Exactly solvable pieces for the spin-1 Heisenberg model on the simplex-decorated NbO net, J = (1/2, 1, 1)

Spins 1 sit on the infinite NbO net with every site replaced by a fully connected group of sites, one for each of its bonds. Its 3D cell has twelve sites (A1 to A12), and A7(−1,−1,0) is A7 shifted by (−1,−1,0) cells. Each cell's 24 bonds form three symmetry classes:
class 1, J₁ = 1/2: A1–A3, A1–A4, A2–A3, A2–A4, A5–A6, A5–A8, A6–A7, A7–A8, A9–A10, A9–A12, A10–A11, A11–A12 (making squares)
class 2, J₂ = 1: A1–A2, A3–A4, A5–A7, A6–A8, A9–A11, A10–A12 (making dimers)
class 3, J₃ = 1: A1–A7(−1,−1,0), A2–A5, A3–A9, A4–A11(−1,0,−1), A6–A10(0,1,0), A8–A12(0,0,−1) (making dimers)
H = Σ J Sᵢ·Sⱼ counts each bond once, with ħ = 1. Bound the ground-state energy per site, e.

Decimal bounds are rounded outwards (lower ones down, upper ones up). Gaps and percentages come from the printed numbers.

Let cₖ be the mean of ⟨S·S⟩ over class k. The classes have 1, 1/2 and 1/2 bonds per site, so e = (1/2)c₁ + (1/2)c₂ + (1/2)c₃. An operator inequality on a small piece, averaged over its symmetry copies, constrains c₁, c₂ and c₃ in any state. Minimizing e under such constraints gives a lower bound. A piece's sites are numbered as listed, and a sum of spins shares its letter with its quantum number.

Single bonds allow −2 ≤ c₁, c₂, c₃ ≤ 1, so e ≥ −3, with the optimum c = (−2, −2, −2).

Stars.
(a) On the three-arm star {A1, A2, A3, A7(−1,−1,0)}, K = S₂+S₃+S₄ and T = S₁+K give S₁·K = (1/2)T(T+1) − (1/2)K(K+1) − 1, with minimum −4 at (K, T) = (3, 2) (next −3 at (2, 1), then −2 at (1, 0)). Its bonds 1–3 (class 1), 1–2 (class 2) and 1–4 (class 3) give c₁ + c₂ + c₃ ≥ −4, which the last optimum's −6 violates.
By (a), e = (1/2)(c₁ + c₂ + c₃) ≥ −2, now at c = (−1, −1, −2).

Simplices.
(b) On the tetrahedron {A1, A2, A3, A4}, T = S₁+S₂+S₃+S₄ gives S₁·S₂ + S₁·S₃ + S₁·S₄ + S₂·S₃ + S₂·S₄ + S₃·S₄ = (1/2)T(T+1) − 4, with minimum −4 at T = 0 (next −3 at 1, then −1 at 2). Its bonds 1–3, 1–4, 2–3, 2–4 (class 1) and 1–2, 3–4 (class 2) give 4c₁ + 2c₂ ≥ −4, which the last optimum's −6 violates.
The new optimum also rests on a piece of an earlier kind.
(c) On the two-arm star {A1, A2, A7(−1,−1,0)}, K = S₂+S₃ and T = S₁+K give S₁·K = (1/2)T(T+1) − (1/2)K(K+1) − 1, with minimum −3 at (K, T) = (2, 1) (next −2 at (1, 0), then −1 at (1, 1) and (2, 2)). Its bonds 1–2 (class 2) and 1–3 (class 3) give c₂ + c₃ ≥ −3, which the last optimum's −3 just meets.
By c₃ ≥ −2, (c) and (b), e = (1/4)c₃ + (1/4)(c₂ + c₃) + (1/8)(4c₁ + 2c₂) ≥ −1/2 − 3/4 − 1/2 = −7/4, now at c = (−1/2, −1, −2).

Complete multipartite pieces.
(d) On the square {A1, A3, A2, A4} (opposite corners first), K = S₁+S₂, L = S₃+S₄ and T = K+L give K·L = (1/2)T(T+1) − (1/2)L(L+1) − (1/2)K(K+1), with minimum −6 at (K, L, T) = (2, 2, 0) (next −5 at (2, 2, 1)). Its bonds 1–4, 2–3 (class 1) and 1–3, 2–4 (class 2) give 2c₁ + 2c₂ ≥ −6, which the last optimum's −3 satisfies.
They gain nothing, as c = (−1/2, −1, −2) still satisfies both inequalities kept for these pieces. The other is 4c₁ ≥ −6, from equal weights on the square {A1, A2, A3, A4} (opposite corners first).

Pieces with weighted inner bonds.
(e) On the 5-site piece {A1, A7(−1,−1,0), A2, A3, A4}, K = S₃+S₄+S₅, L = S₂+K and T = S₁+L give 2S₁·L + S₃·S₄ + S₃·S₅ + S₄·S₅ = T(T+1) − L(L+1) + (1/2)K(K+1) − 5, with minimum −8 at (K, L, T) = (1, 2, 1) and (2, 3, 2) (next −7 at (0, 1, 0) and (3, 4, 3)). Its bonds 1–4, 1–5, 3–4, 3–5 (class 1), 1–3, 4–5 (class 2) and 1–2 (class 3), counted with their weights, give 6c₁ + 3c₂ + 2c₃ ≥ −8, which the last optimum's −10 violates.
By c₃ ≥ −2, (c) and (e), e = (1/12)c₃ + (1/4)(c₂ + c₃) + (1/12)(6c₁ + 3c₂ + 2c₃) ≥ −1/6 − 3/4 − 2/3 = −19/12, now at c = (−1/6, −1, −2).

Trial states give upper bounds.
Put A2, A4, A7, A8, A9 and A10 down and A1, A3, A5, A6, A11 and A12 up in every cell. Then 6 of 12, 6 of 6 and 6 of 6 bonds are antiparallel, so c = (0, −1, −1) and e ≤ −1.
On each antiparallel bond of class 2 or 3, with i up and j down, now apply exp(−2iθ SˣᵢSʸⱼ), and write s = sin θ, u = cos θ. These gates commute, and a partner of spin S shortens a site's mean spin by u^(2S). Summing 2S over a site's partners gives m = 4. With g = uᵐ⁻¹, a gated bond's ⟨S·S⟩ is multiplied by gᵢgⱼ + s(gᵢ + gⱼ), and any other's by u^(2S) for each partner that its ends don't share:
  c₁ = 0
  c₂ = −u⁶ − 2su³
  c₃ = −u⁶ − 2su³
At s = 0.27, c ≈ (0, −1.278896, −1.278896) and e ≤ −1.2788.
Or isolate the bonds {A1, A2}, {A3, A4}, {A5, A7}, {A6, A8}, {A9, A11} and {A10, A12}, repeated in every cell. Rotation-averaged ground states make all other bonds vanish. So e ≤ (−6 × 2)/12 = −1.

Each row keeps the pieces above it, except in the last column. Gaps run from the exact fractions above to the −1.2788 of the gated state, relative to its magnitude.
pieces added | inequalities kept for these pieces (the strongest for each left side) | e ≥ | gap | e ≥ from these and single bonds
single bonds | 6 | −3.0000 | 135% | −3.0000
stars | 8 | −2.0000 | 56% | −2.0000
simplices | 1 | −1.7500 | 37% | −2.0000
complete multipartite pieces | 2 | −1.7500 | 37% | −2.5000
pieces with weighted inner bonds | 44 | −1.5834 | 24% | −1.7334
The last column also rests on:
  −12c₁ + 4c₂ ≥ −8, from weights 2 (1–2, 3–4) and −3 (1–3, 1–4, 2–3, 2–4) on the tetrahedron {A1, A2, A3, A4}
  for simplices, e = (1/4)c₂ + (1/2)c₃ + (1/8)(4c₁ + 2c₂) ≥ −1/2 − 1 − 1/2 = −2
  for complete multipartite pieces, e = (1/2)c₃ + (1/4)(2c₁ + 2c₂) ≥ −1 − 3/2 = −5/2
  for pieces with weighted inner bonds, e = (7/30)c₃ + (1/40)(−12c₁ + 4c₂) + (2/15)(6c₁ + 3c₂ + 2c₃) ≥ −7/15 − 1/5 − 16/15 = −26/15
Of the inequalities kept in all rows together, 48 aren't printed above, as no bound in the table needs them.

So −1.5834 ≤ e ≤ −1.2788. The gated state leaves slack 0.7211 in c₃ ≥ −2, 0.4422 in (c) and 1.6055 in (e). Multiplied by 1/12, 1/4 and 1/12, that is 20%, 36% and 44% of the gap of 0.3046. With e ≤ −1.2788, single bonds and the lettered inequalities force −0.776 ≤ c₁ ≤ 0.443; c₂ ≤ 0.219; c₃ ≤ −0.557.

Varying J₁ alone also uses:
  4c₁ + c₂ + 2c₃ ≥ −7, from weights 2 (1–2, 1–3, 1–4) and 1 (3–4) on the tailed triangle {A1, A7(−1,−1,0), A3, A4}
The bound is then a broken line:
J₁ | optimal c | e ≥
0 to 1 | (−1/6, −1, −2) | −3/2 − (1/6)J₁
1 to 5/4 | (−5/6, 1/3, −2) | −5/6 − (5/6)J₁
5/4 to 2 | (−3/2, 1, −1) | −(3/2)J₁